A lower bound worked in full for H₂SiCH, (3e, 3o)

The model geometry is planar Cs, with these bond lengths in Å: Si–C 1.77; C–H1 1.10; Si–H2 1.51; Si–H3 1.49. Angles: H2–Si–C 135°, H3–Si–C 117°, H1–C–Si 116°. Dihedral: H2–Si–C–H1 0°. H is the Coulomb Hamiltonian of 3 electrons in the 3 natural orbitals of a ²A′ CASSCF/cc-pVDZ solution, with 10 inner orbitals (9 a′, 1 a″) kept full.

Orbitals (Cs labels; main atomic weights):
1 (a″): π(Si–C); C 2p 54%, Si 3p 45%
2 (a′): on C; C 2p 76%, C 2s 18%
3 (a″): π*(Si–C); Si 3p 54%, C 2p 46%

With E_pq = Σ_σ a†_pσ a_qσ, and leaving out the constant energy of the nuclei and inner orbitals, H = Σ h_pq E_pq + ½ Σ (pq|rs)(E_pq E_rs − δ_qr E_ps). The integrals below, rounded to whole millihartrees (mEh), define this finite model, whose lower bounds say nothing about the continuum. Those not related to them by permutation symmetry are zero.
h₁₁ = −1053, h₂₂ = −1204, h₃₃ = −844, h₁₃ = 192
(11|11) = 374, (22|22) = 579, (33|33) = 367, (11|22) = 378, (11|33) = 360, (22|33) = 374
(12|12) = 21, (13|13) = 112, (23|23) = 25
(11|13) = −62, (12|23) = −20, (13|22) = −138, (13|33) = −54

Enclose its lowest doublet energy E by a trial state and a certificate short enough to check.

Energy bounds are rounded outwards (lower ones down, upper ones up), and floors on eigenvalues and the certificate's constant are rounded down. Gaps come from the printed energies.

The determinant Φ with occupations |210⟩ has E₀ = 2h₁₁ + h₂₂ + (11|11) + 2(11|22) − (12|12) = −2201. These orthogonal functions have its spin:
E₃₁²Φ/2, with coupling to Φ (13|13) = 112, lies −2h₁₁ + 2h₃₃ − (11|11) + (33|33) − 2(11|22) + 2(22|33) + (12|12) − (23|23) = 399 above it
E₃₂E₂₁Φ, with squared norm 2 and coupling to Φ h₁₃ + (11|13) + (12|23) + (13|22) = −28
On Φ and these, H − E₀ has the lower triangle [0; 112, 399; −28, 40, 341]. The coefficients 1, −0.27, 0.1 give E ≤ −2201 − 35.7429/1.0929 ≤ −2233.70. Full CI, which is numerically exact, gives E ≤ −2235.970, so the correlation energy E₀ − E is 34.970 mEh.

On 3 electrons, H is a sum over pairs of K = (h + h′)/2 + v, where h and h′ act on the pair's two electrons and v is their repulsion. A doublet has on average 1.5 singlet and 1.5 triplet pairs. Each costs at least K's lowest eigenvalue for its spin (the D condition). The normalized pair 11 has 2×(−1053)/2 + 374 = −679.0, and 12 has (−1053 − 1204)/2 + 378 ± 21. Here are K's blocks, as rounded lower triangles, each with a floor on its eigenvalues that was proved by exact elimination.
Singlet 11, 13, 22, 33: [−679.0; 48.1, −476.5; 21.0, −28.3, −625.0; 112.0, 59.4, 25.0, −477.0] ≥ −732.0
Singlet 12, 23: [−729.5; −62.0, −625.0] ≥ −758.4
Triplet 12, 23: [−771.5; 22.0, −675.0] ≥ −776.3
Triplet 13: −700.5
So E ≥ −1.5×758.4 − 1.5×776.3 ≥ −2302.1, a gap of 189% of the correlation energy.

Holes give the Q condition. The full shell has the Fock elements F₁₁ = −1053 + 374 + 2×378 − 21 + 2×360 − 112 = 664, F₂₂ = −1204 + 579 + 2×378 − 21 + 2×374 − 25 = 833, F₃₃ = −844 + 367 + 2×360 − 112 + 2×374 − 25 = 854 and F₁₃ = −180, and the energy tr(h + F) = −750. Its 3 holes have −F for h and the same repulsion, and form 1.5 singlet and 1.5 triplet pairs.
Singlet 11, 13, 22, 33: [−290.0; 39.6, −287.0; 21.0, −28.3, −254.0; 112.0, 50.9, 25.0, −487.0] ≥ −542.6
Singlet 12, 23: [−349.5; −68.0, −444.5] ≥ −480.0
Triplet 12, 23: [−391.5; 28.0, −494.5] ≥ −501.7
Triplet 13: −511.0
So E ≥ −750 − 1.5×542.6 − 1.5×511.0 = −2330.4, a gap of 270%.

Subtracting squares first does better. Let γ_pq = ⟨E_pq⟩ and Γ_pq,rs = Σ_στ ⟨a†_pσ a†_qτ a_sτ a_rσ⟩ = Γ_qp,sr = Γ_rs,pq in a real state, so that ⟨H⟩ = Σ h_pq γ_pq + ½ Σ (pr|qs) Γ_pq,rs. ‖B‖² is ⟨B†B⟩ summed over any spin components, P†_pq = a†_p↑a†_q↓ + a†_q↑a†_p↓ (one term if p = q), and σ_pq = a†_p σ a_q with Pauli's matrices.
s₁ = ‖P†₁₁ + 0.62P†₁₃ + 0.29P†₃₃‖² = 1.8529 − 1.3844γ₁₁ − 0.4685γ₃₃ − 1.5996γ₁₃ + 0.5Γ₁₁,₁₁ + 0.3844Γ₁₃,₁₃ + 0.3844Γ₁₃,₃₁ + 0.04205Γ₃₃,₃₃ + 1.24Γ₁₁,₁₃ + 0.29Γ₁₁,₃₃ + 0.3596Γ₁₃,₃₃
s₂ = ‖P†₂₂ + 0.14P†₁₁ + 0.05P†₃₃‖² = 1.0221 − 0.0196γ₁₁ − γ₂₂ − 0.0025γ₃₃ + 0.0098Γ₁₁,₁₁ + 0.5Γ₂₂,₂₂ + 0.00125Γ₃₃,₃₃ + 0.14Γ₁₁,₂₂ + 0.007Γ₁₁,₃₃ + 0.05Γ₂₂,₃₃
s₃ = ‖σ₁₃ − 0.26σ₃₁ + 0.18σ₂₂ − 0.18σ₁₁‖² = 0.3γ₁₁ + 0.0972γ₂₂ + 3γ₃₃ − 1.08γ₁₃ − 0.0972Γ₁₁,₁₁ + 0.0648Γ₁₂,₁₂ + 0.1296Γ₁₂,₂₁ − 2.1352Γ₁₃,₁₃ − 1.0676Γ₁₃,₃₁ − 0.0972Γ₂₂,₂₂ + 0.7992Γ₁₁,₁₃ + 1.56Γ₁₁,₃₃ − 0.5328Γ₁₂,₂₃ − 0.2664Γ₁₂,₃₂

In ⟨H⟩ − 36.2s₁ − 107.3s₂ − 55.5s₃, these coefficients change:
constant: −1.8529×36.2 − 1.0221×107.3 ≥ −176.75
γ₁₁: −1053 + 1.3844×36.2 + 0.0196×107.3 − 0.3×55.5 ≈ −1017.43
γ₂₂: −1204 + 107.3 − 0.0972×55.5 ≈ −1102.09
γ₃₃: −844 + 0.4685×36.2 + 0.0025×107.3 − 3×55.5 ≈ −993.27
γ₁₃: 384 + 1.5996×36.2 + 1.08×55.5 ≈ 501.85
Γ₁₁,₁₁: 187 − 0.5×36.2 − 0.0098×107.3 + 0.0972×55.5 ≈ 173.24
Γ₁₂,₁₂: 378 − 0.0648×55.5 ≈ 374.4
Γ₁₂,₂₁: 21 − 0.1296×55.5 ≈ 13.81
Γ₁₃,₁₃: 360 − 0.3844×36.2 + 2.1352×55.5 ≈ 464.59
Γ₁₃,₃₁: 112 − 0.3844×36.2 + 1.0676×55.5 ≈ 157.34
Γ₂₂,₂₂: 289.5 − 0.5×107.3 + 0.0972×55.5 ≈ 241.24
Γ₃₃,₃₃: 183.5 − 0.04205×36.2 − 0.00125×107.3 ≈ 181.84
Γ₁₁,₁₃: −124 − 1.24×36.2 − 0.7992×55.5 ≈ −213.24
Γ₁₁,₂₂: 21 − 0.14×107.3 ≈ 5.98
Γ₁₁,₃₃: 112 − 0.29×36.2 − 0.007×107.3 − 1.56×55.5 ≈ 14.17
Γ₁₂,₂₃: −40 + 0.5328×55.5 ≈ −10.43
Γ₁₂,₃₂: −276 + 0.2664×55.5 ≈ −261.21
Γ₁₃,₃₃: −108 − 0.3596×36.2 ≈ −121.02
Γ₂₂,₃₃: 25 − 0.05×107.3 ≈ 19.64
Sharing each, unrounded, among its equal moments gives new integrals, and a new K.
Singlet 11, 13, 22, 33: [−670.95; 26.64, −383.43; 5.98, −28.28, −619.61; 14.17, 91.86, 19.64, −629.58] ≥ −675.57
Singlet 12, 23: [−671.55; −10.36, −648.68] ≥ −675.55
Triplet 12, 23: [−699.17; −0.07, −698.68] ≥ −699.18
Triplet 13: at least −698.11
So E ≥ −176.75 − 1.5×675.57 − 1.5×699.18 ≥ −2238.88, a gap of 8.3%, and with the short trial state −2238.88 ≤ E ≤ −2233.70.

What each square buys, with the weights optimized afresh each time:
square | E ≥ with those up to it | E ≥ with all but it
s₁ | −2251.8 | −2260.4
s₂ | −2251.2 | −2251.8
s₃ | −2238.9 | −2251.2

A semidefinite program over all squares of aa, a†a† and a†a (DQG) certifies −2238.15 (a gap of 6.2%, in 0.04 s). Adding T1 and T2′, the sums of two squares of cubic operators whose three-electron terms cancel, gives −2235.971 (exact but for rounding).